Positive operators on three qubits: is (A + B)² ≥ A²?

X, Y, Z are Pauli matrices, and a string is a product of them. Show that A and B are nonnegative, and decide whether (A + B)² ≥ A², as it would be for numbers.
  (a) A = 5 − Z₁Z₂ − 4X₂X₃; B = 5 + X₁X₂ − 3Z₂ + Z₂X₃
  (b) A = 4 + 2Z₁Z₂ − 3X₂X₃; B = 7 + 3X₁X₂ − 2Z₂ + 4Z₂X₃
  (c) A = 5 − 3Z₁Z₂ + 4X₂X₃; B = 4 + X₁X₂ − Z₂ + 2Z₂X₃
  (d) A = 5 + 3Z₁Z₂ + 4X₂X₃; B = 5 − 3X₁X₂ + 2Z₂ + Z₂X₃

Bounds are rounded outwards (lower ones down, upper ones up).

(a) A sum Σ aP of mutually anticommuting strings squares to Σ a², so it is at least −√(Σ a²). Splitting the terms into such groups,
  −Z₁Z₂ − 4X₂X₃ ≥ −√(1 + 16) = −√17
and A ≥ 5 − √17 ≥ 0.87. Likewise
  X₁X₂ − 3Z₂ ≥ −√(1 + 9) = −√10
  Z₂X₃ ≥ −1
and B ≥ 4 − √10 ≥ 0.83. If A and B commuted, that would settle it. But AB − BA = −24iY₂X₃ + 8iY₂.

Anticommuting pairs drop out of the symmetric product: AB + BA = 50 + 2Y₁Y₂ + 6Z₁ − 2Z₁X₃ − 10Z₁Z₂ − 8X₁X₃ − 40X₂X₃ + 10X₁X₂ − 30Z₂ + 10Z₂X₃, and B² = 36 + 10X₁X₂ − 6X₃ − 30Z₂ + 10Z₂X₃. The question is whether M = (A + B)² − A² = AB + BA + B² = 86 + 2H is nonnegative, where H = Y₁Y₂ + 3Z₁ − Z₁X₃ − 5Z₁Z₂ − 4X₁X₃ − 20X₂X₃ + 10X₁X₂ − 30Z₂ + 10Z₂X₃ − 3X₃.

Take the state (unnormalized, with Z = 1 on ↑):
  4|↑↑↑⟩ − 4|↑↑↓⟩ − |↑↓↑⟩ + |↑↓↓⟩ + 2|↓↑↑⟩ − 2|↓↑↓⟩ − |↓↓↑⟩ + |↓↓↓⟩ on sites 1, 2 and 3, with ⟨Z₁⟩ = ⟨Z₁Z₂⟩ = ⟨X₂X₃⟩ = 6/11, ⟨Z₂⟩ = 9/11, ⟨X₃⟩ = −1, ⟨X₁X₂⟩ = ⟨Z₁X₃⟩ = −6/11, ⟨X₁X₃⟩ = ⟨Z₂X₃⟩ = −9/11, ⟨Y₁Y₂⟩ = 2/11
This gives ⟨H⟩ = 2/11 + 3·(6/11) + 6/11 − 5·(6/11) − 4·(−9/11) − 20·(6/11) + 10·(−6/11) − 30·(9/11) + 10·(−9/11) − 3·(−1) = −475/11 ≤ −43.1818. Then ⟨M⟩ = 86 + 2·(−475/11) = −4/11 ≤ −0.3636, so the inequality is false. M's least eigenvalue (uncertified) is about −0.423.

(b) Grouping the terms,
  2Z₁Z₂ − 3X₂X₃ ≥ −√(4 + 9) = −√13
and A ≥ 4 − √13 ≥ 0.39. Likewise
  3X₁X₂ + 4Z₂X₃ ≥ −√(9 + 16) = −5
  −2Z₂ ≥ −2
and B ≥ 0. But AB − BA = −12iY₂X₃ + 24iY₂.

Now AB + BA = 56 − 12Y₁Y₂ − 8Z₁ + 16Z₁X₃ + 28Z₁Z₂ − 18X₁X₃ − 42X₂X₃ + 24X₁X₂ − 16Z₂ + 32Z₂X₃, and B² = 78 + 42X₁X₂ − 16X₃ − 28Z₂ + 56Z₂X₃. The question is whether M = AB + BA + B² = 134 + 2H is nonnegative, where H = −6Y₁Y₂ − 4Z₁ + 8Z₁X₃ + 14Z₁Z₂ − 9X₁X₃ − 21X₂X₃ + 33X₁X₂ − 22Z₂ + 44Z₂X₃ − 8X₃.

Take these blocks side by side:
  2|↑↑⟩ − 2|↑↓⟩ + 7|↓↑⟩ − |↓↓⟩ on sites 1 and 2, with ⟨X₁⟩ = 16/29, ⟨Z₁⟩ = −21/29, ⟨X₂⟩ = −11/29, ⟨Z₂⟩ = 24/29, ⟨X₁X₂⟩ = −16/29, ⟨Y₁Y₂⟩ = −12/29, ⟨Z₁Z₂⟩ = −24/29
  |↑⟩ − |↓⟩ on site 3, with ⟨X₃⟩ = −1
A term's mean is the product of its parts' means in the blocks. This gives ⟨H⟩ = −6·(−12/29) − 4·(−21/29) + 8·(−21/29)·(−1) + 14·(−24/29) − 9·(16/29)·(−1) − 21·(−11/29)·(−1) + 33·(−16/29) − 22·(24/29) + 44·(24/29)·(−1) − 8·(−1) = −1979/29 ≤ −68.2413. Then ⟨M⟩ = 134 + 2·(−1979/29) = −72/29 ≤ −2.4827, so the inequality is false. M's least eigenvalue is about −2.837.

(c) Grouping the terms,
  −3Z₁Z₂ + 4X₂X₃ ≥ −√(9 + 16) = −5
and A ≥ 0. Likewise
  X₁X₂ + 2Z₂X₃ ≥ −√(1 + 4) = −√5
  −Z₂ ≥ −1
and B ≥ 3 − √5 ≥ 0.76. But AB − BA = 8iY₂X₃ − 16iY₂.

Now AB + BA = 40 + 6Y₁Y₂ + 6Z₁ − 12Z₁X₃ − 24Z₁Z₂ + 8X₁X₃ + 32X₂X₃ + 10X₁X₂ − 10Z₂ + 20Z₂X₃, and B² = 22 + 8X₁X₂ − 4X₃ − 8Z₂ + 16Z₂X₃. The question is whether M = AB + BA + B² = 62 + 2H is nonnegative, where H = 3Y₁Y₂ + 3Z₁ − 6Z₁X₃ − 12Z₁Z₂ + 4X₁X₃ + 16X₂X₃ + 9X₁X₂ − 9Z₂ + 18Z₂X₃ − 2X₃.

Take the state:
  5|↑↑↑⟩ − 5|↑↑↓⟩ + |↑↓↑⟩ − |↑↓↓⟩ − |↓↑↑⟩ + |↓↑↓⟩ − |↓↓↑⟩ + |↓↓↓⟩ on sites 1, 2 and 3, with ⟨Z₁⟩ = ⟨Z₂⟩ = ⟨Z₁Z₂⟩ = 6/7, ⟨X₃⟩ = −1, ⟨X₁X₂⟩ = ⟨X₂X₃⟩ = −3/7, ⟨X₁X₃⟩ = 3/7, ⟨Y₁Y₂⟩ = 2/7, ⟨Z₁X₃⟩ = ⟨Z₂X₃⟩ = −6/7
This gives ⟨H⟩ = 3·(2/7) + 3·(6/7) − 6·(−6/7) − 12·(6/7) + 4·(3/7) + 16·(−3/7) + 9·(−3/7) − 9·(6/7) + 18·(−6/7) − 2·(−1) = −223/7 ≤ −31.8571. Then ⟨M⟩ = 62 + 2·(−223/7) = −12/7 ≤ −1.7142, so the inequality is false. M's least eigenvalue is about −1.755.

(d) Grouping the terms,
  3Z₁Z₂ + 4X₂X₃ ≥ −√(9 + 16) = −5
and A ≥ 0. Likewise
  −3X₁X₂ + 2Z₂ ≥ −√(9 + 4) = −√13
  Z₂X₃ ≥ −1
and B ≥ 4 − √13 ≥ 0.39. But AB − BA = −16iY₂X₃ − 8iY₂.

Now AB + BA = 50 + 18Y₁Y₂ + 12Z₁ + 6Z₁X₃ + 30Z₁Z₂ − 24X₁X₃ + 40X₂X₃ − 30X₁X₂ + 20Z₂ + 10Z₂X₃, and B² = 39 − 30X₁X₂ + 4X₃ + 20Z₂ + 10Z₂X₃. The question is whether M = AB + BA + B² = 89 + 2H is nonnegative, where H = 9Y₁Y₂ + 6Z₁ + 3Z₁X₃ + 15Z₁Z₂ − 12X₁X₃ + 20X₂X₃ − 30X₁X₂ + 20Z₂ + 10Z₂X₃ + 2X₃.

Take these blocks side by side:
  |↑↑⟩ − 4|↑↓⟩ − 2|↓↑⟩ + |↓↓⟩ on sites 1 and 2, with ⟨X₁⟩ = ⟨X₂⟩ = ⟨Z₂⟩ = −6/11, ⟨Z₁⟩ = 6/11, ⟨X₁X₂⟩ = 9/11, ⟨Y₁Y₂⟩ = 7/11, ⟨Z₁Z₂⟩ = −9/11
  |↑⟩ + |↓⟩ on site 3, with ⟨X₃⟩ = 1
This gives ⟨H⟩ = 9·(7/11) + 6·(6/11) + 3·(6/11) + 15·(−9/11) − 12·(−6/11) + 20·(−6/11) − 30·(9/11) + 20·(−6/11) + 10·(−6/11) + 2 = −494/11 ≤ −44.9090. Then ⟨M⟩ = 89 + 2·(−494/11) = −9/11 ≤ −0.8181, so the inequality is false. M's least eigenvalue is about −1.232.